Three electrons on a sphere

Three electrons move on a continuous sphere of radius R = 5 bohr. In units of R and ħ²/mR², and with angular momenta l, H = Σ½lᵢ² + ΣV over three pairs, with V = 5/r along the chord r. E is the lowest level of symmetry ²Sᵉ.

Bounds are rounded outwards (lower ones down, upper ones up). Gaps come from the printed numbers.

Shells l = 0, 1, 2, 3, … have energies 0, 1, 3, 6, … This symmetry first occurs in the configuration sp², and has 1, 1, 1, 2, 1, 1, 1, … multiplets at kinetic energies 2, 5, 6, 10, 12, 15, 16, … So r ≤ 2 gives E ≥ 2 + 3 × 2.5 = 9.5.

In Legendre polynomials 1/r = ΣPₖ and r = 4/3 − (4/5)P₁ − (4/21)P₂ − … By exchange symmetry and angular momentum J, that state and the first of some other symmetries have these numbers of pairs.
pair | J | ⟨1/r⟩ = ⟨P₀⟩ + ⟨P₁⟩ + … | ⟨r⟩ | ²Sᵉ | ⁴Pᵉ | ²Pᵉ | ²Dᵉ
sp, antisymmetric | 1 | 1 − 1/3 = 2/3 | 8/5 | 3/2 | 2 | 1/2 | 3/2
sp, symmetric | 1 | 1 + 1/3 = 4/3 | 16/15 | 1/2 | 0 | 3/2 | 1/2
p², antisymmetric | 1 | 1 + 0 − 1/5 = 4/5 | 48/35 | 0 | 1 | 1 | 0
p², symmetric | 0 | 1 + 0 + 2/5 = 7/5 | 44/35 | 1 | 0 | 0 | 0
p², symmetric | 2 | 1 + 0 + 1/25 = 26/25 | 232/175 | 0 | 0 | 0 | 1
For ²Sᵉ, first order is 2 + 5 × (1.0000 + 0.6667 + 1.4000), so E ≤ 17.334. Bazley's V ≥ Π(ΠV⁻¹Π)⁻¹Π, with Π projecting on this configuration, puts 1/⟨r⟩ for ⟨1/r⟩, giving 2 + 5 × (0.9375 + 0.4688 + 0.7955) ≈ 13.009, but the untouched levels start at 5, so only that much is proved.

Projecting V + c on all products under a kinetic cut leaves the others above cut − 3c. For example 1/(V + 10.2) ≈ 0.0691 − 0.0155P₁ − 0.00996P₂ − 0.00695P₃ − … Against Rayleigh–Ritz there, relative to the Coulomb shift 12.1:
cut | multiplets | c | lower | upper | gap | time
10 | 3 | 0 | 10.000 | 14.742 | 39% | 40 ms
16 | 7 | 0.6 | 14.086 | 14.159 | 0.60% | 0.13 s
26 | 15 | 3.9 | 14.101 | 14.141 | 0.33% | 0.51 s
45 | 33 | 10.2 | 14.110 | 14.131 | 0.17% | 6.1 s
At the last cut c = 0 would give 14.104. Altogether 14.110 ≤ E ≤ 14.131. In the trial state's main configurations, the projected (and trial) state has weight 0.750 (0.739) in sp², 0.201 (0.208) in sd², 0.044 (0.046) in pdf, 0.002 (0.003) in sf² and 0.002 (0.002) in p²d, and its pairs average P₁ ≈ −0.247 (−0.247), P₂ ≈ 0.047 (0.044) and P₃ ≈ −0.092 (−0.093).

The same method encloses those other symmetries' lowest levels.
symmetry | first in | first order | lowest level | against E
⁴Pᵉ | sp² | 2 + 5 × (1.3333 + 0.8000) ≈ 12.667 | [12.1577, 12.1588] | 1.9512 to 1.9733 below
²Pᵉ | sp² | 2 + 5 × (0.3333 + 2.0000 + 0.8000) ≈ 17.667 | [14.078, 14.092] | 0.018 to 0.053 below
²Dᵉ | sp² | 2 + 5 × (1.0000 + 0.6667 + 1.0400) ≈ 15.534 | [12.7487, 12.7543] | 1.3557 to 1.3823 below